Diamagnetism and the Landau bound combined

(a) A particle in the plane has H = Π² + V, where Π = p − A and ħ = 2m = 1. The field curl A is B = 3r/2 + 6, and V = r². Enclose its lowest energy E₀ over all angular momenta.
(b) As in (a), with V = 3r².
(c) As in (a), with V = 4r².

Bounds are rounded outwards (lower ones down, upper ones up). Gaps and percentages come from the rounded numbers as printed.

(a) As [Π₁, Π₂] = iB, Π² − B is a square. By the diamagnetic inequality also Π² ≥ div W − W² for any radial field W, with div W = W′ + W/r. Mixing them in shares θ and 1 − θ gives H ≥ U = V + θB + (1 − θ)(div W − W²).

θ = 1 has U = r² + 3r/2 + 6, and so E₀ ≥ 6.

θ = 0 with W = r has
  U = r² + (2 − r²) = 2
so E₀ ≥ 2.

θ = 9/10 with W = 3r + 1 has
  U = r² + (9/10)(3r/2 + 6) + (1/10)(−9r² − 6r + 5 + 1/r) = r²/10 + 3r/4 + 59/10 + 1/(10r)
  r(U − 193/30) = r³/10 + 3r²/4 − 8r/15 + 1/10 = (r − 1/3)²(r/10 + 49/60) + 1/108 ≥ 0
so E₀ ≥ 193/30 > 6.433.

Upper bound. Take A azimuthal, of size r²/2 + 3r. Radial states see the potential r⁴/4 + 3r³ + 10r². The state ψ = e^(−a²r²/2) has ⟨rⁿ⁺²⟩/⟨rⁿ⟩ = (n + 2)/(2a²) and ⟨r⟩ = √π/(2a), and kinetic energy a². So ⟨H⟩ = a² + 1/(2a⁴) + 9√π/(4a³) + 10/a², which has a minimum near a = 1.91, and a = 15/8 gives E₀ ≤ 225/64 + 2048/50625 + 128√π/375 + 128/45 < 7.006.

So 6.433 ≤ E₀ ≤ 7.006, a gap of 8.5% of ⟨Π²⟩ (6.72). Numerically (uncertified) E₀ ≈ 6.9971. On the same scale the lower bounds 6.000, 2.000 and 6.433 miss it by 15%, 74% and 8.4%, and the upper by 0.13%.

(b) θ = 1 has U = 3r² + 3r/2 + 6, and so E₀ ≥ 6.

θ = 0 with W = 5r/3 has
  U = 3r² + (10/3 − 25r²/9) = 2r²/9 + 10/3
  U − 10/3 = 2r²/9 ≥ 0
so E₀ ≥ 10/3 > 3.33.

θ = 9/10 with W = 5r + 1/2 has
  U = 3r² + (9/10)(3r/2 + 6) + (1/10)(−25r² − 5r + 39/4 + 1/(2r)) = r²/2 + 17r/20 + 51/8 + 1/(20r)
  r(U − 34/5) = r³/2 + 17r²/20 − 17r/40 + 1/20 = (r − 1/4)²(r/2 + 101/160) + (15/32)(r − 3/20)² ≥ 0
so E₀ ≥ 34/5 = 6.8.

Upper bound. Take A azimuthal, of size r²/2 + 3r. Radial states see the potential r⁴/4 + 3r³ + 12r². The state ψ = e^(−a²r²/2) has ⟨rⁿ⁺²⟩/⟨rⁿ⟩ = (n + 2)/(2a²) and ⟨r⟩ = √π/(2a), and kinetic energy a². So ⟨H⟩ = a² + 1/(2a⁴) + 9√π/(4a³) + 12/a², which has a minimum near a = 1.98, and a = 2 gives E₀ ≤ 4 + 1/32 + 9√π/32 + 3 = 225/32 + 9√π/32 < 7.53.

So 6.80 ≤ E₀ ≤ 7.53, a gap of 11% of ⟨Π²⟩ (6.76). Numerically (uncertified) E₀ ≈ 7.526. On the same scale the lower bounds 6.00, 3.33 and 6.80 miss it by 23%, 62% and 11%, and the upper by 0.059%.

(c) θ = 1 has U = 4r² + 3r/2 + 6, and so E₀ ≥ 6.

θ = 0 with W = 2r has
  U = 4r² + (4 − 4r²) = 4
so E₀ ≥ 4.

θ = 9/10 with W = 6r + 1/2 has
  U = 4r² + (9/10)(3r/2 + 6) + (1/10)(−36r² − 6r + 47/4 + 1/(2r)) = 2r²/5 + 3r/4 + 263/40 + 1/(20r)
  r(U − 139/20) = 2r³/5 + 3r²/4 − 3r/8 + 1/20 = (r − 1/4)²(2r/5 + 4/5) + 3r²/20 ≥ 0
so E₀ ≥ 139/20 = 6.95.

Upper bound. Take A azimuthal, of size r²/2 + 3r. Radial states see the potential r⁴/4 + 3r³ + 13r². The state ψ = e^(−a²r²/2) has ⟨rⁿ⁺²⟩/⟨rⁿ⟩ = (n + 2)/(2a²) and ⟨r⟩ = √π/(2a), and kinetic energy a². So ⟨H⟩ = a² + 1/(2a⁴) + 9√π/(4a³) + 13/a², which has a minimum near a = 2.01, and a = 2 gives E₀ ≤ 4 + 1/32 + 9√π/32 + 13/4 = 233/32 + 9√π/32 < 7.7798.

So 6.9500 ≤ E₀ ≤ 7.7798, a gap of 12% of ⟨Π²⟩ (6.78). Numerically (uncertified) E₀ ≈ 7.77813. On the same scale the lower bounds 6.0000, 4.0000 and 6.9500 miss it by 26%, 56% and 12%, and the upper by 0.025%.